The equation of state of the ionic Hubbard model on a chain with triangles, four-rings and five sites per cell

Spin-½ electrons move on an infinite one-dimensional lattice with sites A, B, C, D and E in each cell. Each cell's bonds, with the far end's cell offset in brackets, are of four types:
  α: A–B, B–E
  β: A–C, A–D, C–E, D–E
  γ: A–E
  δ: A–B(1), B–E(1)
Coordination numbers are 5 for A and E, 4 for B, and 2 for C and D.

  H = −Σ_bonds t T_ij + Σ_sites [U d_i + ε n_i],

with T_ij = Σ_σ (c†_iσ c_jσ + h.c.), n_i = n_i↑ + n_i↓ and d_i = n_i↑ n_i↓. Here t = 1 and U = 16; ε = −3 on A and E; ε = 3 on B, C and D. Let e(n) be the ground-state energy per site at n electrons per site. What do bounds on it prove about the chemical potential, the charge gap at n = 3/5 and phase separation?

Bounds are rounded outwards (lower ones down, upper ones up), and the lines' intercepts down. Percentages come from the printed numbers.

Lower bounds come from Anderson's argument. In a symmetry-averaged state equivalent terms have equal means, so one cell of H − μ Σ n_i has the same mean as any cluster operator h with the same total coefficient for each type of term. That mean is at least the lowest level of h over all particle numbers, or the sum of these if several clusters share h. The equivalent sites are A ~ E and C ~ D. The coefficients are optimized on the sites A0 B0 C0 E0 (I) and A0 C0 E0 B1 (II), and then on A0 B0 A1 B1 C1 D1 E1 B2, there with T_ij and S_i·S_j allowed on further pairs (S_i the spin at i), in 10 s a point. Sites are named by position, so B1 is site B of cell 1. Upper bounds are from matrix-product states of bond dimension up to 56. The gap between the two is given relative to the energy that the upper bound gains over uncorrelated sites, filled at random so as to minimize just the on-site terms.

At n = 3/5, with sites numbered from 1 as listed, the coefficients on four sites, at μ = 2.59, round to
  h on I = −2(T_12 + T_24)/2 − 2.69(T_13 + T_34)/2 − 0.91 T_14 + 18.62(d_1 + d_4)/2 + 5.19 d_2 + 21.75 d_3 − 7.19(n_1 + n_4)/2 − 0.44 n_2 + 0.05 n_3.
  h on II = −0.83 T_12 − 0.48 T_23 − 0.09 T_13 − 2 T_14 + 12.03 d_1 + 1.35 d_3 + 10.81 d_4 + 10.25 d_2 − 3.53 n_1 − 0.46 n_3 + 0.85 n_4 + 0.77 n_2.
With 0, 1, 2, … electrons the lowest levels are about 0.00, −5.54, −9.561, −9.561, −9.36, −4.89, 1.50, 8.39, 30.40 on I; 0.00, −4.43, −5.154, −5.154, −4.57, −2.95, 5.74, 16.99, 29.70 on II. The proved minima give e ≥ [−9.5614 − 5.1545 + 2.59 × 3]/5 ≥ −1.390. A separate certificate, not shown, has less rounded coefficients, and its own minima over all particle numbers give −1.389.

The table's other lower bounds, including all those on 8 sites, come from separate certificates that are not shown. Unless stated otherwise, what follows uses the better lower bound in each row. Each certificate holds at every density, as a line of slope μ below e(n).
n | lower bound, 4 sites | lower bound, 8 sites | upper bound | uncorrelated sites | gap | the better bound's line
1/5 | −1.085 | −1.024 | −0.989 | −0.600 | 9.0% | −0.167 − 4.285n
2/5 | −1.755 | −1.577 | −1.564 | −1.200 | 3.6% | −2.035 + 1.144n
3/5 | −1.389 | −1.110 | −1.050 | −0.600 | 13% | −2.858 + 2.912n
4/5 | −0.772 | −0.461 | −0.398 | 0 | 16% | −3.215 + 3.442n
1 | 0.045 | 0.290 | 0.326 | 0.600 | 13% | −6.539 + 6.829n
6/5 | 2.580 | 2.710 | 2.776 | 3.200 | 16% | −13.355 + 13.387n
7/5 | 5.400 | 5.562 | 5.573 | 5.800 | 4.8% | −20.455 + 18.583n
8/5 | 9.195 | 9.310 | 9.329 | 9.600 | 7.0% | −20.754 + 18.79n
9/5 | 13.115 | 13.157 | 13.188 | 13.400 | 15% | −22.714 + 19.928n
Exactly, e(0) = 0 and e(2) = 17.2.

Since e is convex, its slopes on either side of n lie between those of any chords to a lower and a higher density. The best chords give:
  n = 1/5: μ ≥ (−1.024 − 0)/0.2 ≥ −5.12 and μ ≤ (−1.564 + 1.024)/0.2 ≤ −2.70
  n = 2/5: μ ≥ (−1.577 + 0.989)/0.2 ≥ −2.94 and μ ≤ (−1.050 + 1.577)/0.2 ≤ 2.64
  n = 3/5: μ ≥ (−1.110 + 1.564)/0.2 ≥ 2.27 and μ ≤ (−0.398 + 1.110)/0.2 ≤ 3.56
  n = 4/5: μ ≥ (−0.461 + 1.050)/0.2 ≥ 2.94 and μ ≤ (0.326 + 0.461)/0.2 ≤ 3.94
  n = 1: μ ≥ (0.290 + 0.398)/0.2 ≥ 3.44 and μ ≤ (2.776 − 0.290)/0.2 ≤ 12.43
  n = 6/5: μ ≥ (2.710 − 0.326)/0.2 ≥ 11.92 and μ ≤ (5.573 − 2.710)/0.2 ≤ 14.32
  n = 7/5: μ ≥ (5.562 − 2.776)/0.2 ≥ 13.93 and μ ≤ (9.329 − 5.562)/0.2 ≤ 18.84
  n = 8/5: μ ≥ (9.310 − 5.573)/0.2 ≥ 18.68 and μ ≤ (13.188 − 9.310)/0.2 ≤ 19.39
  n = 9/5: μ ≥ (13.157 − 9.329)/0.2 ≥ 19.14 and μ ≤ (17.2 − 13.157)/0.2 ≤ 20.22
The charge gap at n = 3/5, the jump of the slope, is at most 3.56 − 2.27 = 1.29. Chords cannot show that it is positive.

If two densities coexist, e is linear between them. That rules out these pairs, and any that enclose them:
  0 and 2/5: mixed with weights 1/2 and 1/2, they have energy at least −0.789, but e(1/5) ≤ −0.989;
  1/5 and 3/5: mixed with weights 1/2 and 1/2, they have energy at least −1.067, but e(2/5) ≤ −1.564;
  2/5 and 4/5: mixed with weights 1/2 and 1/2, they have energy at least −1.019, but e(3/5) ≤ −1.050;
  4/5 and 6/5: mixed with weights 1/2 and 1/2, they have energy at least 1.124, but e(1) ≤ 0.326;
  1 and 7/5: mixed with weights 1/2 and 1/2, they have energy at least 2.926, but e(6/5) ≤ 2.776;
  6/5 and 8/5: mixed with weights 1/2 and 1/2, they have energy at least 6.010, but e(7/5) ≤ 5.573;
  7/5 and 9/5: mixed with weights 1/2 and 1/2, they have energy at least 9.359, but e(8/5) ≤ 9.329;
  8/5 and 2: mixed with weights 1/2 and 1/2, they have energy at least 13.255, but e(9/5) ≤ 13.188.

At a given μ the density minimizes e − μn. A line a + sn and a trial value Φ of e − μn then require a + (s − μ)n ≤ Φ.
  At μ = 0.5 the state with n = 2/5 reaches −1.764, so n ≥ (−1.764 + 0.167)/(−4.285 − 0.5) ≥ 0.33 and n ≤ (−1.764 + 2.035)/(1.144 − 0.5) ≤ 0.43.
  At μ = 5.5 the state with n = 1 reaches −5.174, so n ≥ (−5.174 + 3.215)/(3.442 − 5.5) ≥ 0.95 and n ≤ (−5.174 + 6.539)/(6.829 − 5.5) ≤ 1.03.
  At μ = 10 the state with n = 1 reaches −9.674, so n ≥ (−9.674 + 6.539)/(6.829 − 10) ≥ 0.98 and n ≤ (−9.674 + 13.355)/(13.387 − 10) ≤ 1.09.
  At μ = 15 the state with n = 7/5 reaches −15.427, so n ≥ (−15.427 + 13.355)/(13.387 − 15) ≥ 1.28 and n ≤ (−15.427 + 20.455)/(18.583 − 15) ≤ 1.41.